Where Temple's bound loses for ¹A₁′, ³E′ and ¹E′ in two electrons on three charges 3/4 (equilateral triangle, R = 4 bohr)

Two electrons move in the continuum around fixed point charges: X(1), X(2) and X(3) form an equilateral triangle of side R, where R = 4. In atomic units Ĥ = h₁ + h₂ + 1/r₁₂, with h = −∇²/2 − (3/4)/r_X(1) − (3/4)/r_X(2) − (3/4)/r_X(3). Energies omit the Coulomb energy among the centres, 3·(9/16)/4 ≈ 0.422. The point group is D3h, with X(1) at (2.31, 0, 0), X(2) at (−1.15, 2.00, 0) and X(3) at (−1.15, −2.00, 0). In each of the sectors ¹A₁′ (totally symmetric), ³E′ (transforming like x) and ¹E′, the levels are E₀ ≤ E₁ ≤ …, with each multiplet counted once. How is a trial function's residual spread over kinetic energy, and what does weighting it gain?

Bounds are rounded outwards (lower ones and ρ down, upper ones up), and gaps and percentages come from the printed numbers. Gaps, w and w·m are rounded up, and shares of ‖r‖² down.

Certified lower bounds on the levels of h include −0.7450 (1a₁′), −0.5780 (1e′), −0.3176 (2a₁′), −0.3021 (2e′) and −0.2435 (3e′). Their sums bound the levels of Ĥ, as the repulsion is positive. Bazley's projection, 1/r₁₂ ≥ (Q r₁₂ Q)⁻¹ with Q spanned by the pairs of 37 orbitals, restores part of it:

sector | some low configurations without repulsion | Bazley's E₀ ≥ | Bazley's E₁ ≥
¹A₁′ | (1a₁′)² −1.4900, (1e′)² −1.1560, 1a₁′ 2a₁′ −1.0626 | −1.1745 | −0.8790
³E′ | 1a₁′ 1e′ −1.3230, 1a₁′ 2e′ −1.0471, 1a₁′ 3e′ −0.9885 | −1.0838 | −0.8790
¹E′ | 1a₁′ 1e′ −1.3230, (1e′)² −1.1560, 1a₁′ 2e′ −1.0471 | −1.0043 | −0.8862

For a normalized ψ of K symmetrized correlated Gaussians, λ = ⟨Ĥ⟩ is an upper bound and r = (Ĥ − λ)ψ is the residual. If λ < ρ ≤ E₁, then (Ĥ − E₀)(Ĥ − ρ) ≥ 0, which gives Temple's E₀ ≥ λ − ‖r‖²/(ρ − λ). Even with half its kinetic energy, h is certified to stay above −1.04. So with T the electrons' kinetic energy and any s > 0, Ĥ + c ≥ (T + s)/2 for c = 2.08 + s/2. Dividing the product by Ĥ + c discounts the residual's short wavelengths, and gives the weighted bound E₀ ≥ λ − μ(ρ + c)/(ρ − λ) for a certified μ ≥ 2⟨r|(T + s)⁻¹|r⟩. Both norms are rounded up far enough to cover the rounding of λ.

Both norms come from m(t) = ⟨r|exp(−tT)|r⟩, in which kinetic energies above about 1/t are damped: ‖r‖² = m(0), and μ must be at least 2∫exp(−st)m(t)dt over t > 0. That integrand is convex, so trapezoids overestimate it, and any μ ≥ Σ w·m will do. The weight w is exp(−st) times the lengths of the intervals beside t, with 2/s for the unbounded one. Each sector's first table has m for several bases, and that sum for the largest, all rounded up. Its second compares some smaller bases' gaps with their error, estimated by the height δ of their λ above the best one.

¹A₁′ has ρ = −0.879, s = 0.5 and c = 2.33:

t | m, K = 8 | m, K = 32 | m, K = 128 | w | w·m
0 | 0.0512 | 0.0116 | 0.00144 | 2.00×10⁻⁵ | 2.88×10⁻⁸
2×10⁻⁵ | not computed | not computed | 6.20×10⁻⁵ | 0.000100 | 6.20×10⁻⁹
0.0001 | not computed | not computed | 1.99×10⁻⁵ | 0.000480 | 9.56×10⁻⁹
0.0005 | not computed | 0.00103 | 6.66×10⁻⁶ | 0.00190 | 1.27×10⁻⁸
0.002 | 0.0159 | 0.000426 | 2.57×10⁻⁶ | 0.00950 | 2.45×10⁻⁸
0.01 | 0.00663 | 0.000135 | 9.62×10⁻⁷ | 0.0478 | 4.60×10⁻⁸
0.05 | 0.00285 | 3.83×10⁻⁵ | 3.37×10⁻⁷ | 0.186 | 6.27×10⁻⁸
0.2 | 0.000878 | 1.10×10⁻⁵ | 9.86×10⁻⁸ | 0.860 | 8.48×10⁻⁸
1 | 0.000115 | 1.43×10⁻⁶ | 1.20×10⁻⁸ | 2.92 | 3.51×10⁻⁸

The sum is at most 3.11×10⁻⁷. With μ = 3.11×10⁻⁷ and λ = −1.17093436 the gap is 3.11×10⁻⁷·1.451/0.29193436 ≤ 0.00000155, against Temple's 0.00144/0.29193436 ≤ 0.00494. So E₀ ∈ [−1.17093591, −1.17093436].

K | λ | δ | ‖r‖² | μ | Temple gap/δ | weighted gap/δ
1 | −1.124 | 0.0469 | 0.206 | 0.0914 | 18 | 12
2 | −1.156 | 0.0149 | 0.173 | 0.0342 | 42 | 12
4 | −1.1666 | 0.00433 | 0.105 | 0.00948 | 84 | 11
16 | −1.17080 | 0.000134 | 0.0293 | 0.000308 | 749 | 11
32 | −1.170920 | 1.44×10⁻⁵ | 0.0116 | 3.91×10⁻⁵ | 2760 | 13

³E′ has ρ = −0.879, s = 0.5 and c = 2.33:

t | m, K = 16 | m, K = 64 | m, K = 256 | w | w·m
0 | 0.0410 | 0.00676 | 0.00161 | 2.00×10⁻⁵ | 3.22×10⁻⁸
2×10⁻⁵ | not computed | not computed | 4.41×10⁻⁵ | 0.000100 | 4.41×10⁻⁹
0.0001 | not computed | 0.000854 | 1.27×10⁻⁵ | 0.000480 | 6.10×10⁻⁹
0.0005 | not computed | 0.000329 | 4.22×10⁻⁶ | 0.00190 | 8.02×10⁻⁹
0.002 | 0.00728 | 0.000119 | 1.88×10⁻⁶ | 0.00950 | 1.79×10⁻⁸
0.01 | 0.00250 | 3.77×10⁻⁵ | 7.47×10⁻⁷ | 0.0478 | 3.58×10⁻⁸
0.05 | 0.000908 | 1.16×10⁻⁵ | 2.59×10⁻⁷ | 0.186 | 4.82×10⁻⁸
0.2 | 0.000286 | 3.73×10⁻⁶ | 7.79×10⁻⁸ | 0.860 | 6.70×10⁻⁸
1 | 4.48×10⁻⁵ | 4.37×10⁻⁷ | 9.26×10⁻⁹ | 2.92 | 2.71×10⁻⁸

The sum is at most 2.47×10⁻⁷. With μ = 2.47×10⁻⁷ and λ = −1.08188917 the gap is 2.47×10⁻⁷·1.451/0.20288917 ≤ 0.00000177, against Temple's 0.00161/0.20288917 ≤ 0.00794. So E₀ ∈ [−1.08189094, −1.08188917].

K | λ | δ | ‖r‖² | μ | Temple gap/δ | weighted gap/δ
4 | −1.0753 | 0.00659 | 0.120 | 0.0128 | 93 | 14
8 | −1.0797 | 0.00219 | 0.0872 | 0.00452 | 198 | 15
16 | −1.08153 | 0.000359 | 0.0410 | 0.000818 | 564 | 16
32 | −1.081846 | 4.32×10⁻⁵ | 0.0191 | 0.000110 | 2180 | 18
64 | −1.0818849 | 4.27×10⁻⁶ | 0.00676 | 1.13×10⁻⁵ | 7803 | 19

¹E′ has ρ = −0.887, s = 0.5 and c = 2.33:

t | m, K = 16 | m, K = 64 | m, K = 256 | w | w·m
0 | 0.0601 | 0.00894 | 0.00167 | 2.00×10⁻⁵ | 3.34×10⁻⁸
2×10⁻⁵ | not computed | not computed | 6.94×10⁻⁵ | 0.000100 | 6.94×10⁻⁹
0.0001 | not computed | 0.00178 | 2.23×10⁻⁵ | 0.000480 | 1.08×10⁻⁸
0.0005 | not computed | 0.000729 | 8.23×10⁻⁶ | 0.00190 | 1.57×10⁻⁸
0.002 | 0.0178 | 0.000249 | 3.85×10⁻⁶ | 0.00950 | 3.66×10⁻⁸
0.01 | 0.00507 | 7.92×10⁻⁵ | 1.57×10⁻⁶ | 0.0478 | 7.51×10⁻⁸
0.05 | 0.00144 | 2.52×10⁻⁵ | 5.34×10⁻⁷ | 0.186 | 9.94×10⁻⁸
0.2 | 0.000484 | 7.59×10⁻⁶ | 1.49×10⁻⁷ | 0.860 | 1.29×10⁻⁷
1 | 8.44×10⁻⁵ | 9.40×10⁻⁷ | 1.52×10⁻⁸ | 2.92 | 4.44×10⁻⁸

The sum is at most 4.52×10⁻⁷. With μ = 4.52×10⁻⁷ and λ = −1.00007462 the gap is 4.52×10⁻⁷·1.443/0.11307462 ≤ 0.00000577, against Temple's 0.00167/0.11307462 ≤ 0.0148. So E₀ ∈ [−1.00008039, −1.00007462].

K | λ | δ | ‖r‖² | μ | Temple gap/δ | weighted gap/δ
1 | −0.930 | 0.0701 | 0.250 | 0.109 | 83 | 52
2 | −0.975 | 0.0251 | 0.210 | 0.0441 | 95 | 29
4 | −0.988 | 0.0121 | 0.143 | 0.0177 | 117 | 21
8 | −0.9969 | 0.00317 | 0.102 | 0.00615 | 293 | 25

At most 2.72 m(t) of ‖r‖² can lie at kinetic energies T < 1/t, so the rest lies higher. That share is shown for the largest basis, using a lower bound on its ‖r‖². The table also gives the factors by which the error and the two norms fall as K grows, and the enclosure's width relative to the ionization energy (the ion's ground energy, from a separate trial function, less this level's upper bound: −0.745 + 1.170 = 0.425 for ¹A₁′, −0.745 + 1.081 = 0.336 for ³E′, −0.745 + 1.000 = 0.255 for ¹E′).

sector | share of ‖r‖² | K | δ falls by | μ by | ‖r‖² by | width | seconds for the largest basis
¹A₁′ | 1 − 2.72·6.20×10⁻⁵/0.00143 ≥ 88% at T > 50000 | 4 → 32 | 301 | 242 | 9.1 | 0.00036% | 26
³E′ | 1 − 2.72·4.41×10⁻⁵/0.00160 ≥ 92% at T > 50000 | 16 → 64 | 84 | 72 | 6.1 | 0.00053% | 100
¹E′ | 1 − 2.72·6.94×10⁻⁵/0.00166 ≥ 88% at T > 50000 | 2 → 8 | 7.9 | 7.2 | 2.1 | 0.0023% | 110